Testing the textbook uncertainty estimate for a linear-plus-cubic potential in three dimensions

(a) A particle in three dimensions has H = −∇² + V with V = 2r³ + r/4 (ħ²/2m = 1). E₀ is its lowest energy with angular momentum ℓ = 1. The kinetic energy here is at least (25/4)/⟨r²⟩. Let C be the minimum over s > 0 of F = 25/(4s²) + V(s). Prove or refute the claim E₀ ≥ C.
(b) As in (a), with V = 2r³ + 2r.
(c) As in (a), with V = 2r³ + 9r.

Bounds, including those on C, are rounded outwards (lower ones down, upper ones up). Gaps and percentages come from the rounded numbers as printed.

(a) Writing ψ = rYf(r), with Y a spherical harmonic, makes f a radial function in 5 dimensions, with ∇²f = f″ + 4f′/r and weight r⁴.

Jensen's inequality would settle it if V were convex in r², but r/4 is concave in it. Here F = 2s³ + s/4 + 25/(4s²), and
  s²(F − 241/30) = 2s⁵ + s³/4 − 241s²/30 + 25/4 = (s − 23/20)²(2s³ + 23s²/5 + 1637s/200 + 7063/1500) + 253s/48000 + 13673/600000 ≥ 0
while F(6/5) = 432/125 + 3/10 + 625/144 < 8.097. So C is at most that, and at least 241/30 > 8.033.

For real W(r), integrating ‖f′ + Wf‖² by parts gives H = A†A + U, with A = d/dr + W and U = V + div W − W², where div W = W′ + 4W/r (it is enough to treat f that vanish near r = 0). As A†A ≥ 0, E₀ ≥ inf U, and a number lies under U if the difference can be written with no negative term. With W = kr + b + a/r, U = 2r³ − k²r² + (1/4 − 2bk)r − 2ak − b² + 5k + (4b − 2ab)/r + (3a − a²)/r², and inf U is largest near a = 0.327, b = −0.919 and k = 2.48. For W = 5r/2 − 1 + 2/(5r),
  div W = 25/2 − 4/r + 6/(5r²) and W² = 25r²/4 − 5r + 3 − 4/(5r) + 4/(25r²)
  U = 2r³ − 25r²/4 + 21r/4 + 19/2 − 16/(5r) + 26/(25r²)
  r²(U − 13277/1600) = 2r⁵ − 25r⁴/4 + 21r³/4 + 1923r²/1600 − 16r/5 + 26/25 = (r − 5/4)²[(r − 2/3)²(2r + 17/12) + 137/5400] + 53/3200 ≥ 0
so E₀ ≥ 13277/1600 > 8.298. That exceeds C, so the claim is true here.

Upper bound. The mean energy of any trial state is at least E₀. The state f = e^(−a²r²/2) has ⟨rⁿ⁺²⟩/⟨rⁿ⟩ = (n + 5)/(2a²) and ⟨r⟩ = 8/(3√π·a), and kinetic energy 5a²/2. So ⟨H⟩ = 5a²/2 + 16/(√π·a³) + 2/(3√π·a), which has a minimum near a = 1.41, and a = 7/5 gives E₀ ≤ 49/10 + 2000/(343√π) + 10/(21√π) < 8.459.

So 8.298 ≤ E₀ ≤ 8.459, a gap of 1.9% of the height above the bottom of the well. Numerically (uncertified) E₀ ≈ 8.4396. On the same scale the lower bound misses it by 1.7%, and the upper by 0.23%. C ≈ 8.0551 lies below the numerical E₀ by 4.6% of that scale.

(b) Jensen's inequality would settle it if V were convex in r², but 2r is concave in it. Here F = 2s³ + 2s + 25/(4s²), and
  s²(F − 10) = 2s⁵ + 2s³ − 10s² + 25/4 = (s − 11/10)²(2s³ + 22s²/5 + 463s/50 + 4923/1000) + (1/8)(s − 187/125)² + 6709/500000 ≥ 0
while F(9/8) = 729/256 + 9/4 + 400/81 < 10.036. So C is at most that, and at least 10.

With W = kr + b + a/r, U = 2r³ − k²r² + (2 − 2bk)r − 2ak − b² + 5k + (4b − 2ab)/r + (3a − a²)/r², and inf U is largest near a = 0.225, b = −0.613 and k = 2.46. For W = 5r/2 − 2/3 + 1/(4r),
  div W = 25/2 − 8/(3r) + 3/(4r²) and W² = 25r²/4 − 10r/3 + 61/36 − 1/(3r) + 1/(16r²)
  U = 2r³ − 25r²/4 + 16r/3 + 389/36 − 7/(3r) + 11/(16r²)
  r²(U − 203/20) = 2r⁵ − 25r⁴/4 + 16r³/3 + 59r²/90 − 7r/3 + 11/16 = (r − 4/3)²[2r(r − 1/2)² + (13/12)(r − 7/13)² + 855/59332] + (27556/154035)(r − 505/664)² ≥ 0
so E₀ ≥ 203/20 = 10.15. That exceeds C, so the claim is true here.

Upper bound. The state f = e^(−a²r²/2) has ⟨rⁿ⁺²⟩/⟨rⁿ⟩ = (n + 5)/(2a²) and ⟨r⟩ = 8/(3√π·a), and kinetic energy 5a²/2. So ⟨H⟩ = 5a²/2 + 16/(√π·a³) + 16/(3√π·a), which has a minimum near a = 1.46, and a = 22/15 gives E₀ ≤ 242/45 + 6750/(1331√π) + 40/(11√π) < 10.291.

So 10.150 ≤ E₀ ≤ 10.291, a gap of 1.4% of the height above the bottom of the well. Numerically (uncertified) E₀ ≈ 10.2822. On the same scale the lower bound misses it by 1.3%, and the upper by 0.086%. C ≈ 10.0271 lies below the numerical E₀ by 2.5% of that scale.

(c) Jensen's inequality would settle it if V were convex in r², but 9r is concave in it. Here F = 2s³ + 9s + 25/(4s²), and
  s²(F − 103/6) = 2s⁵ + 9s³ − 103s²/6 + 25/4 = (s − 19/20)²(2s³ + 19s²/5 + 2883s/200 + 19627/3000) + (1/4)(s − 7/6)² + 203s/48000 + 18959/3600000 ≥ 0
while F(15/16) = 3375/2048 + 135/16 + 64/9 < 17.1966. So C is at most that, and at least 103/6 > 17.1666.

The state f = e^(−a²r²/2) has ⟨rⁿ⁺²⟩/⟨rⁿ⟩ = (n + 5)/(2a²) and ⟨r⟩ = 8/(3√π·a), and kinetic energy 5a²/2. So ⟨H⟩ = 5a²/2 + 16/(√π·a³) + 24/(√π·a), which has a minimum near a = 1.67, and a = 5/3 gives E₀ ≤ 125/18 + 432/(125√π) + 72/(5√π) < 17.0187. That is less than C, so the claim is false.

A valid lower bound. With W = ar, U = 2r³ − a²r² + 9r + 5a, and inf U is largest near a = 2.91. For W = 17r/6,
  div W = 85/6 and W² = 289r²/36
  U = 2r³ − 289r²/36 + 9r + 85/6
  U − 85/6 = 2r³ − 289r²/36 + 9r = 2r(r − 289/144)² + 9791r/10368 ≥ 0
so E₀ ≥ 85/6 > 14.1666.

So 14.1666 ≤ E₀ ≤ 17.0187, a gap of 17% of the height above the bottom of the well. Numerically (uncertified) E₀ ≈ 17.01671. On the same scale the lower bound misses it by 17%, and the upper by 0.012%. C ≈ 17.18972 lies above the numerical E₀ by 1.0% of that scale.